A particle in a polyiamond of 35 triangles

·· ·· ▲A ·· ▲B ▼C ▲D ▼E ··
▼F ▲G ▼H ▲I ▼J ▲K ▼L ·· ··
▲M ▼N ▲O ▼P ▲Q ▼R ▲S ▼T ▲U
▼V ▲W ▼X ▲Y ▼Z ▲a ▼b ▲c ▼d
·· ▼e ▲f ▼g ·· ▼h ·· ▼i ··

These equilateral triangles of side 1 are joined along their common edges. Bound the lowest eigenvalue λ₁ of the continuum −∇² with hard walls. How fast do the bounds converge?

Bounds are rounded outwards (lower ones down, upper ones up), and the tabulated levels μ are rounded down. Gaps and errors come from the printed numbers.

The area is 35√3/4, so Faber–Krahn gives λ₁ ≥ 1.198. Along the three lattice directions, chord lengths ℓ are at most (5, 5, 4) in O, P, Q, R, X, Y and Z; (5, 4, 4) in I, J and K; (5, 5, 3) in W. Each chord costs at least π²/ℓ², |∇ψ|² is 2/3 of the three squared derivatives' sum, and no triangle, listed or not, has a smaller Σ1/ℓ² than the first, so λ₁ ≥ (2π²/3)(1/25 + 1/25 + 1/16) ≥ 0.9376.

Crouzeix–Raviart functions are linear on each triangle and match only at edge midpoints. Their lowest level μ obeys μu = 16u − 4s, where s sums u over the other edges of an edge's two triangles. By Collatz–Wielandt, the largest s/u for any positive u on the 42 inner edges bounds μ from below:

edge | u | s | s/u ≤
AH | 30 | 47 + 63 = 110 | 3.667
BC | 14 | 38 + 11 = 49 | 3.500
BJ | 38 | 14 + 67 + 58 = 139 | 3.658
CD | 11 | 14 + 8 + 16 = 38 | 3.455
DE | 8 | 11 + 16 = 27 | 3.375
DL | 16 | 11 + 8 + 39 = 58 | 3.625
FG | 27 | 47 + 50 = 97 | 3.593
GH | 47 | 30 + 27 + 50 + 63 = 170 | 3.618
GN | 50 | 27 + 47 + 38 + 70 = 182 | 3.640
HI | 63 | 30 + 47 + 67 + 87 = 231 | 3.667
IJ | 67 | 38 + 63 + 87 + 58 = 246 | 3.672
IP | 87 | 63 + 67 + 91 + 97 = 318 | 3.656
JK | 58 | 38 + 67 + 39 + 69 = 213 | 3.673
KL | 39 | 16 + 58 + 69 = 143 | 3.667
KR | 69 | 58 + 39 + 88 + 67 = 252 | 3.653
MN | 38 | 50 + 18 + 70 = 138 | 3.632
MV | 18 | 38 + 27 = 65 | 3.612
NO | 70 | 50 + 38 + 91 + 78 = 257 | 3.672
OP | 91 | 87 + 70 + 78 + 97 = 332 | 3.649
OX | 78 | 70 + 91 + 55 + 68 = 284 | 3.642
PQ | 97 | 87 + 91 + 88 + 89 = 355 | 3.660
QR | 88 | 69 + 97 + 89 + 67 = 322 | 3.660
QZ | 89 | 97 + 88 + 73 + 68 = 326 | 3.663
RS | 67 | 69 + 88 + 36 + 53 = 246 | 3.672
ST | 36 | 67 + 53 + 12 = 132 | 3.667
Sb | 53 | 67 + 36 + 53 + 38 = 194 | 3.661
TU | 12 | 36 + 8 = 44 | 3.667
Ud | 8 | 12 + 17 = 29 | 3.625
VW | 27 | 18 + 55 + 26 = 99 | 3.667
WX | 55 | 78 + 27 + 26 + 68 = 199 | 3.619
We | 26 | 27 + 55 + 12 = 94 | 3.616
XY | 68 | 78 + 55 + 73 + 43 = 249 | 3.662
YZ | 73 | 89 + 68 + 43 + 68 = 268 | 3.672
Yg | 43 | 68 + 73 + 15 = 156 | 3.628
Za | 68 | 89 + 73 + 53 + 33 = 248 | 3.648
ab | 53 | 53 + 68 + 33 + 38 = 192 | 3.623
ah | 33 | 68 + 53 = 121 | 3.667
bc | 38 | 53 + 53 + 17 + 15 = 138 | 3.632
cd | 17 | 8 + 38 + 15 = 61 | 3.589
ci | 15 | 38 + 17 = 55 | 3.667
ef | 12 | 26 + 15 = 41 | 3.417
fg | 15 | 43 + 12 = 55 | 3.667

So μ ≥ 16 − 4×213/58 = 38/29, from JK. Liu's bound 1/λ₁ ≤ 1/μ + (0.1893h)² allows for what such functions miss on triangles of side h. With h = 1 it gives λ₁ ≥ 1.251. From above, take a continuous piecewise linear ψ with these values on the lattice with h = 1/2, where dots lie on the wall:

             ·       ·   ·   ·   ·   ·
           ·   ·   ·   2   2   1   ·
 ·   ·   ·   3   ·   6   5   3   ·
   ·   3   8  10  11  10   6   ·
     ·   9  15  17  16  11   ·   ·   ·
   ·   8  15  20  20  16  10   5   2   ·
 ·   5  12  18  19  17  13   8   4   2   ·
   ·   7  13  15  13  10   7   4   2   ·
     ·   6   9   8   ·   3   ·   1   ·
       ·   4   4   ·   ·   ·   ·   ·
         ·   ·   ·       ·       ·

With Σψ² = 5364 and Σψψ′ = 14257 over neighbouring pairs, λ₁ ≤ 32(16092 − 14257)/(16092 + 14257) ≤ 1.935. On finer meshes, the same two methods give:

h | edges | μ | lower | upper | gap/upper | time
1/2 | 189 | 1.5867 | 1.5644 | 1.9233 | 19% | 10 ms
1/4 | 798 | 1.6719 | 1.6656 | 1.8034 | 7.6% | 20 ms
1/8 | 3276 | 1.707287 | 1.70565 | 1.76071 | 3.1% | 50 ms
1/16 | 13272 | 1.72205 | 1.72163 | 1.74430 | 1.3% | 0.6 s (also bounding λ₂ to λ₅)

Given λ₂ ≥ 3.62 from the last mesh, Lehmann–Goerisch with 3069 quartic functions narrows this to 1.73285 ≤ λ₁ ≤ 1.73296.

Against λ₁ ≈ 1.73291, halving h divides the lower bound's error by 2.50, 2.47 and 2.42 in turn, and the upper bound's by 2.70, 2.54 and 2.44. The widest corners are 300°, where ψ grows as r^(3/5), so the factor should tend to 2^(6/5) = 2.30 rather than 4.